The ground-state spin of Fe₁₀ as a pentagonal antiprism

All 10 sites are Fe³⁺ (s = 5/2). H = Σ J Sᵢ·Sⱼ over 20 bonds (model values, cm⁻¹):
J = 60 on 1–6, 1–7, 2–7, 2–8, 3–8, 3–9, 4–9, 4–10, 5–6, 5–10
J = 10 on 1–2, 1–5, 2–3, 3–4, 4–5, 6–7, 6–10, 7–8, 8–9, 9–10
Without diagonalizing, which total spin from 0 to 25 has the least energy E(S)? M is the total Sᶻ.

Bounds, including those in the coupled state's steps, are rounded outwards (lower ones down, upper ones up). Differences and the percentage come from the printed bounds.

Lieb–Mattis fails on the loop 1–2–7–1, with its 3 antiferromagnetic bonds. A best collinear state turns 6…10 down and frustrates 10 bonds, for an energy −4375 + 2×625 = −3125 and |M| = 0.

S(A) sums the spins on the sites A, and a ⊗ b → c gives the sizes of two spins and of their sum. In a coupled state Sᵢ acts as gᵢS(A) (projection theorem), with g = 1 at first. Joining A to B adds the energy K times the product S(A)·S(B), where K = Σ J gᵢgⱼ over the bonds between them:
  Align S(4,5) to 5: g = 1/2, inner bonds 10×6.25 = 62.5.
  Align S(6,7) to 5: g = 1/2, inner bonds 10×6.25 = 62.5.
  S₁ with S(6,7), 5/2 ⊗ 5 → 5/2: product (8.75 − 8.75 − 30)/2 = −15, K = 2×60×(1/2) = 60, energy −900; g scales by (8.75 − 15)/8.75 = −5/7 and 12/7.
  S(1,6,7) with S₈, 5/2 ⊗ 5/2 → 5: product (30 − 8.75 − 8.75)/2 = 6.25, K = 10×(6/7) = 60/7, energy 375/7; g scales by 1/2 and 1/2.
  S(1,6,7,8) with S₂, 5 ⊗ 5/2 → 5/2: product (8.75 − 30 − 8.75)/2 = −15, K = 10×(−5/14) + 60×(3/7) + 60×(1/2) = 365/7, energy −5475/7; g scales by (30 − 15)/8.75 = 12/7 and −5/7.
  S(4,5) with S₁₀, 5 ⊗ 5/2 → 5/2: product (8.75 − 30 − 8.75)/2 = −15, K = 2×60×(1/2) = 60, energy −900; g scales by (30 − 15)/8.75 = 12/7 and −5/7.
  S(1,2,6,7,8) with S₉, 5/2 ⊗ 5/2 → 5: product (30 − 8.75 − 8.75)/2 = 6.25, K = 10×(6/7) = 60/7, energy 375/7; g scales by 1/2 and 1/2.
  S(1,2,6,7,8,9) with S₃, 5 ⊗ 5/2 → 5/2: product (8.75 − 30 − 8.75)/2 = −15, K = 10×(−5/14) + 60×(3/7) + 60×(1/2) = 365/7, energy −5475/7; g scales by (30 − 15)/8.75 = 12/7 and −5/7.
  S(1,2,3,6,7,8,9) with S(4,5,10), 5/2 ⊗ 5/2 → 0: product (0 − 8.75 − 8.75)/2 = −8.75, K = 10×(−180/343)×(6/7) + 2×10×(−5/7)×(6/7) + 60×(216/343)×(6/7) + 10×(−5/7)×(216/343) + 60×(6/7)×(6/7) > 55.226, energy < −483.22.
So min E ≤ 2×62.5 − 2×900 + 2×375/7 − 2×5475/7 − 483.22 < −3615.3, with S = 0. A matrix-product state certifies E(0) ≤ −3791. Any sector with a lower bound above that is out.

Split H − 235M into solvable pieces and their symmetry images, whose minima add up to a lower bound. M′ is a piece's own M:
  40 S₁·S₆ − 80M′ is least at 5/2 ⊗ 5/2 → 1: 40×(−7.75) − 80×1 = −390; likewise S₁·S₇, S₂·S₇, S₂·S₈, S₃·S₈, S₃·S₉, S₄·S₉, S₄·S₁₀, S₅·S₆ and S₅·S₁₀
  5 S(1,2,7)² − 25M′ is least at spin 3/2: 5×3.75 − 25×(3/2) = −18.75 [10 images]
Bonds in several pieces get their full J: 40 + 2×10 = 60 on 1–6 (and bonds equivalent by symmetry). The pieces' fields total 2×80 + 3×25 = 235 on every site. Subtract the squares' s(s+1) terms, 1312.5. The sum is −10×390 − 10×18.75 − 1312.5 = −5400, so at M = S, E(S) ≥ −5400 + 235S. That reaches −3791 at S ≈ 6.85, and excludes S ≥ 7.

A moment bound minimizes ⟨H⟩ requiring only ⟨O†O⟩ ≥ 0 for spin polynomials O of a given degree (at degree 3, scalars and vectors on connected sites), and that S² acts as S(S+1) in the moments used. Optimality adds two facts about a sector's lowest state: ⟨[H, Sᵢ·Sⱼ×Sₖ]⟩ = 0, and ⟨[O, [H, O]]⟩ ≥ 0 for O = Σ c Sᵢ·Sⱼ. Certified bounds on E(S) (costs are for S = 0), with a dash where one wasn't run:
S | multiplets | degree 1 (5 moments, <0.1 s) ≥ | degree 2 (76, <0.1 s) ≥ | + optimality (76, <0.1 s) ≥ | + degree 3 (517, 0.9 s) ≥ | trial ≤
0 | 70,146 | −4375.1 | −3807.5 | −3803.5 | −3793.0 | −3791.0
1 | 204,050 | −4351.1 | −3782.8 | −3778.2 | −3766.6 | −3763.4
2 | 319,725 | −4303.1 | −3732.7 | – | – | –
3 | 407,925 | −4231.1 | −3656.6 | – | – | –
4 | 463,155 | −4135.1 | −3554.2 | – | – | –
5 | 484,155 | −4015.1 | −3425.3 | – | – | –
6 | 473,670 | −3871.1 | −3270.1 | – | – | –
The spins not listed are already excluded.

Degree 1 removes none; degree 2 removes S = 1 to 6. E(0) is enclosed to 2 cm⁻¹ (0.053% of 3791). So the ground state has S = 0, as the collinear state suggests. The lowest level of another spin lies between −3766.6 + 3791 = 24.4 and −3763.4 + 3793 = 29.6 cm⁻¹ higher.

Uncertified, symmetrized ⟨Sᵢ·Sⱼ⟩ at S = 0 in the last relaxation (trial state in brackets), for one bond of each symmetry class: 5.25 (5.26) on 1–2, −7.20 (−7.20) on 1–6.